A two-dimensional acceptor with heavy–light hole mixing

In effective atomic units H = ½p² + 0.25[(p_x² − p_y²)σ_x + 2p_xp_yσ_y] − 0.1σ_z − 1/r, with Pauli matrices σ for the two hole subbands. Enclose E, the second level with F_z = L_z + σ_z = 0, in the 2D continuum.

Bounds are rounded outwards (lower ones down, upper ones up), and each ε up to which W ≥ 0 is proved is rounded down. Gaps and percentages come from the printed numbers.

The bands' inverse masses are 0.5 and 1.5. At p = 0 the states σ_z = 1, −1 have energies −0.1 and 0.1, so the lowest edge is E₀ = −0.1. The kinetic energy is ½p·Gp for a 4×4 matrix G, whose symmetric choice has eigenvalues 0, 1 (×2) and 2. The momenta commute, so ½iε_abσ_z can be added to G_ab for free, which makes them 0.5 (×3) and 2.5.

The kinetic energy is at least 0.25p², and the sector's second Coulomb level has n = 3/2, so E ≥ −1/(2·0.5·1.5²) − 0.1 ≥ −0.5445.

To prove E ≥ ε, show that H − ε has at most one negative eigenvalue. For a share t of the kinetic energy, write H − ε = [t(p² + λ²)/2 − 1/r] + W. The bracket is diagonal in the Sturmians, which are Coulomb functions with the common exponent λ and ⟨1/r⟩ = 1. Its entries are tλn − 1, with n = radial nodes + |m| + ½, so only the first few are negative. W is a sum of squares ‖Xψ‖². Projecting each Xψ on a few Sturmians can only lower it, and leaves a finite matrix (Bazley–Fox).

Take t = 0.49, λ = 0.82 and ε = −0.2648, so that W = ½p·(G − 0.49)p + diag(0.000062, 0.200062). Drop the last term, which is positive. Let c₁ to c₈ be ψ's coefficients on (n, m, spin) = (3/2, 1, ↓), (3/2, −1, ↑), (5/2, 1, ↓), (5/2, −1, ↑), (7/2, 1, ↓), (7/2, −1, ↑), (9/2, 1, ↓), (9/2, −1, ↑). The bracket is nonnegative on all others, and on these it gives
  −0.3973c₁² − 0.3973c₂² + 0.0045c₃² + 0.0045c₄² + 0.4063c₅² + 0.4063c₆² + 0.8081c₇² + 0.8081c₈².
Projected on n ≤ 7/2, the term in p·(G − t)p adds
  0.3134(c₁ + 0.9810c₂ + 0.5758c₃ + 0.5664c₄ − 0.003738c₅ − 0.002068c₇)²
  + 0.01178(c₂ + 0.03944c₃ + 0.5372c₄ + 0.09760c₅ − 0.09949c₆ + 0.05400c₇ − 0.05504c₈)²
  + 0.4171(c₃ + 0.9831c₄ + 0.7024c₅ + 0.6952c₆ − 0.003652c₇ + 6.129e-5 c₈)²
  + 0.01402(c₄ + (12√2/121)c₅ + 0.5645c₆ + 0.1086c₇ − 0.1104c₈)²
  + 0.5190(c₅ + 0.9882c₆ + (√15/5)c₇ + 0.7654c₈)²
  + 0.01223(c₆ + (√15/5)c₈)²
  + 0.2071(c₇ + (100/101)c₈)²
  + 0.004080(c₈)².
The sum has the diagonal −0.0839, −0.0839, 0.526, 0.526, 1.13, 1.13, 1.33, 1.33. Eliminating c₈ down to c₁ gives the pivots 1.33, 1.13, 0.958, 0.649, 0.412, 0.026, −0.163, 0.157. With only one negative pivot, E ≥ −0.2648.

Now every square is projected on n ≤ N + 1. The upper bound is Rayleigh–Ritz's on n ≤ N, with its own λ, and both are checked in interval arithmetic.
N | functions | λ | t | lower | upper | gap/binding | seconds, given λ
3/2 | 2 | 0.75 | 0.498 | −0.246 | −0.09 | 1.2 | 0.08
5/2 | 4 | 0.7 | 0.498 | −0.2360 | −0.223 | 0.096 | 0.08
7/2 | 6 | 0.7 | 0.499 | −0.23550 | −0.2342 | 0.0096 | 0.09
11/2 | 10 | 0.7 | 0.499 | −0.2354046 | −0.2353887 | 1.2e-4 | 0.09
15/2 | 14 | 0.7 | 0.499 | −0.2353986 | −0.23539500 | 2.7e-5 | 0.08
21/2 | 20 | 0.7 | 0.499 | −0.2353963 | −0.23539502 | 9.5e-6 | 0.1
29/2 | 28 | 0.7 | 0.499 | −0.23539542 | −0.23539502 | 3.0e-6 | 0.09
41/2 | 40 | 0.7 | 0.499 | −0.23539514 | −0.23539502 | 8.9e-7 | 0.1
The binding energy obeys 0.13539502 ≤ E₀ − E ≤ 0.13539514, and relative gaps use its lower end. The earlier lower bounds fall short of the best upper one by 228% (heaviest mass) and 22% (the worked projection).

At N = 15/2 and λ = 0.7, a small t leaves more Sturmians with tλn < 1, and a large t makes W ≥ 0 fail sooner:
t | 1/(tλ) | W ≥ 0 is proved up to ε = | lower
0.05 | 28.6 | −0.1123 | none found
0.1 | 14.3 | −0.1245 | none found
0.3 | 4.76 | −0.1735 | −0.2365
0.49 | 2.92 | −0.2201 | −0.235432
0.499 | 2.86 | −0.2223 | −0.2353986

The best Ritz function's moments (uncertified) are ⟨1/r⟩ ≈ 0.308, ⟨r⟩ ≈ 4.98, ⟨p²⟩ ≈ 0.511 and ⟨σ_z⟩ ≈ 0.812.

Other levels, bounded the same way:
sector | level | lower | upper | level − E ≥ | ≤
F_z = 1 | 1 | −2.61409 | −2.61376 | −2.37870 | −2.37836
F_z = 2 | 1 | −0.37531 | −0.37530 | −0.13992 | −0.13990
F_z = −1 | 1 | −2.44295 | −2.44262 | −2.20756 | −2.20722
F_z = 0 | 1 | −0.46377 | −0.46375 | −0.22838 | −0.22835

Varying the coefficient of −σ_z:
coefficient of −σ_z | E₀ | binding at least | at most
0 | 0 | 0.15999 | 0.16001
0.05 | −0.05 | 0.14507 | 0.14509
0.1 | −0.1 | 0.13539 | 0.13540
0.2 | −0.2 | 0.11844 | 0.11845
0.4 | −0.4 | 0.09927 | 0.09928